Be³⁺ in a slit ball with a harmonic potential: Temple and Lehmann bounds

In atomic units, H = −½∇² − 4/r + 512r² acts in the 3D continuum region r < 0.25, 0 < φ < 2π, with ψ = 0 at r = 0.25 and ψ = 0 on the flat part of the boundary. The wave function is regular at r = 0. Enclose E, the lowest level with the angular factor (sin θ)^(1/2) sin(φ/2). Levels are counted within that sector.

Bounds, including intermediate ones, are rounded outwards (lower ones down, upper ones up). Gaps and percentages come from the printed numbers.

If E < ρ ≤ E₂, the second level, then (H − E)(H − ρ) ≥ 0. That gives Temple's E ≥ ⟨H⟩ − variance/(ρ − ⟨H⟩) whenever ⟨H⟩ < ρ. The term 512r² is at least 0. Removing the wall at r = 0.25 lowers every level, to the Coulomb level n = 1/2 + 2 = 5/2, so E₂ ≥ −4²/(2·2.5²) = −1.280. A share 0.095 of the kinetic energy holds −4/r above its level n = 3/2, −(32/9)/0.095. The other 0.905 sees the empty cavity, whose second level exceeds 393.7, so E₂ ≥ 0.905·393.7 − (32/9)/0.095 ≥ 318.8. The tangent 4/r ≤ (7/32)/r² + 128/7 turns the empty cavity's Bessel order 1 into 3/4. That function's second positive zero exceeds 6.652, so E₂ ≥ 6.652²/0.125 − 128/7 ≥ 335.7. Rounding down, take ρ = 335.

The angular factor is an eigenfunction of the angular Laplacian with eigenvalue −3/4. Put r = 0.25x and write the radial function as r^(1/2) f(x). On 0 < x < 1,
  Hf = [−8x f″ − 24f′ − (16 − 32x³)f]/x.
The measure is x³ dx, and f needs f(1) = 0. The first three basis functions are
  f₁ = 1 − x,  Hf₁ = 8/x + 16 + 32x² − 32x³
  f₂ = x − x²,  Hf₂ = −24/x + 48 + 16x + 32x³ − 32x⁴
  f₃ = x² − x³,  Hf₃ = −64 + 104x + 16x² + 32x⁴ − 32x⁵
i, j | ⟨fᵢ, fⱼ⟩ | ⟨fᵢ, Hfⱼ⟩ | ⟨Hfᵢ, Hfⱼ⟩
1, 1 | 1/60 | 58/35 | 71072/315
1, 2 | 1/105 | 334/315 | 750592/3465
2, 2 | 1/168 | 274/315 | 997664/3465
1, 3 | 1/168 | 232/315 | 739472/3465
2, 3 | 1/252 | 2402/3465 | 1544272/5005
3, 3 | 1/360 | 299/495 | 5370496/15015

Alone, f₁ has ⟨H⟩ = 696/7 ≈ 99.4 and variance 3651. Subtracting 3651/235.6 ≈ 15.5 gives E ≥ 83.9.
The 2×2 secular equation 27ε² − 13224ε + 1007104 = 0 has roots 94.322 and 395.46 (rounded up), so E ≤ 94.322. Lehmann's vector, which maximizes the Temple bound, is near
  f = 5f₁ − 3f₂ = 5 − 8x + 3x²,
  Hf = 112/x − 64 − 48x + 160x² − 256x³ + 96x⁴,
with ⟨H⟩ = 14656/155 ≈ 94.55 and variance 453.0. Subtracting 453.0/240.5 ≈ 1.88 gives E ≥ 92.67.
The 3×3 secular equation ε³ − 1394.91ε² + 469715ε − 3.26404e7 ≈ 0 has roots 93.924, 375.51 and 925.49 (rounded up), so E ≤ 93.924. Lehmann's vector is near
  f = 5f₁ + f₂ − 3f₃ = 5 − 4x − 4x² + 3x³,
  Hf = 16/x + 320 − 296x + 112x² − 128x³ − 128x⁴ + 96x⁵,
with ⟨H⟩ = 444676/4719 ≈ 94.231 and variance 108.6. Subtracting 108.6/240.8 ≈ 0.451 gives E ≥ 93.780.

More polynomials close the gap, which is given relative to Δ = E₂ − E ≈ 268:
functions | Ritz upper | Temple with Ritz's vector | Lehmann lower | gap/Δ | seconds
1 | 100 | 83 | 83 | 0.063 | 0.001
2 | 94.4 | 92.5 | 92.6 | 0.0067 | 0.002
3 | 93.93 | 93.45 | 93.78 | 5.6e-4 | 0.003
4 | 93.8826 | 93.8776 | 93.8794 | 1.2e-5 | 0.004
6 | 93.8822364 | 93.8822343 | 93.8822351 | 4.9e-9 | 0.007

The lower bound that each floor gives, with three functions (the last is min Hψ/ψ for a polynomial with one node):
floor | ρ | Lehmann
free atom | −1.28 | no bound
shared kinetic energy | 318.8 | 93.748
inverse-square tangent | 335.7 | 93.785
local energy | 362 | 93.848
At ρ = 335, raising the lower bound from 93.78 to 93.8822351 closes 68% of the 3-function gap.

The sector's lowest level of H + gr² is concave in g, with slope ⟨r²⟩. Local-energy bounds put it above 95.8058 at g = 100, above 91.9491 at g = −100 and below 93.8823 at g = 0. The two chords give 0.019235 ≤ ⟨r²⟩ ≤ 0.019332.